Casimir inequalities for the spin-(3/2, 1) Heisenberg cross-coupled ladder

Each cell n ∈ ℤ has spins aₙ and bₙ of lengths 3/2 and 1 (ħ = 1), and

H = Σₙ [2 (aₙ·aₙ₊₁ + bₙ·bₙ₊₁) + 3 aₙ·bₙ − aₙ·bₙ₊₁ − bₙ·aₙ₊₁].

Bound the ground-state energy per cell, e, in exact rationals by adding angular momenta.

Bounds and percentage ranges are rounded outwards (lower ends down, upper ends up). The gap and percentages come from the printed bounds.

Averaged over n, let x = ⟨aₙ·aₙ₊₁⟩, y = ⟨bₙ·bₙ₊₁⟩, z = ⟨aₙ·bₙ⟩ and u = ⟨aₙ·bₙ₊₁ + bₙ·aₙ₊₁⟩/2, so that e = 2x + 2y + 3z − 2u. A block here is two groups of spins, with one coupling inside each and one between them. The pairs in a group of total length A add up to [A(A + 1) − Σs(s + 1)]/2, and groups of lengths A ≥ B have a scalar product in [−B(A + 1), AB]. A block's lowest level, averaged over its images under the lattice's symmetries, is a linear inequality on the means, and a linear program combines these.

Single bonds give x ≥ −15/4, y ≥ −2, z ≥ −5/2 and u ≤ 3/2, so e ≥ −15/2 − 4 − 15/2 − 3 = −22.

Blocks of three spins:
- a₂·(a₁ + a₃) ≥ −3/2×(3 + 1), so x ≥ −3 (the last optimum had −15/4).
- a₁·(b₁ + a₂) ≥ −3/2×(5/2 + 1), so x + z ≥ −21/4 (was −25/4).
- b₂·(b₁ + a₂) ≥ −1×(5/2 + 1), so y + z ≥ −7/2 (was −9/2).
Then e = x + (x + z) + 2(y + z) − 2u ≥ −3 − 21/4 − 7 − 3 = −73/4 = −18.25. An optimal point is x = −3, y = −5/4, z = −9/4, u = 3/2.

Blocks of four spins:
- a₂·(a₁ + b₂ + a₃) ≥ −3/2×(4 + 1), so 2x + z ≥ −15/2 (was −33/4).
Then e = (2x + z) + 2(y + z) − 2u ≥ −15/2 − 7 − 3 = −35/2 = −17.5. An optimal point is x = −5/2, y = −1, z = −5/2, u = 3/2. Such blocks of five or six gain nothing in x, y, z and u alone.

All two-group blocks of up to six among seven consecutive spins (ordered a₁, b₁, a₂, …), with 10 unknowns, stay at −35/2.

From above, take products of blocks in which two groups at full length are coupled to their least total spin. The projection theorem gives the moments, and a bond between blocks has their product. Periods of 1, 2, 3 and 4 cells were searched.
- Single spins, repeated every two cells: point a₁, b₂ up and b₁, a₂ down. Then x = −9/4, y = −1, z = −3/2 and u = 3/2, so e ≤ −14.
- Pairs: nothing lower was found.
- Up to four spins: nothing lower was found.

Numerically, locally translation-invariant density matrices on 7 spins certify e ≥ −16.576 (3 s for the best cluster tried), and a matrix-product state of bond dimension 32 certifies e ≤ −16.100 (2 s). The gap between the rational bounds −35/2 and −14 is 3.50, about 22% of |e| ≈ 16.100. By the numerical bounds, the rational lower bound's own error is 26 to 40% of that gap.

The matrix-product state has x = −2.553, y = −1.131, z = −1.967 and u = 1.416 (uncertified). Its excess over −35/2, which includes its own error, is the sum of each inequality's slack times its multiplier:

inequality | slack | multiplier | product
2x + z ≥ −15/2 | 0.427 | 1 | 0.427
y + z ≥ −7/2 | 0.402 | 2 | 0.804
u ≤ 3/2 | 0.084 | 2 | 0.168

These products, from the rounded means, add up to 1.399.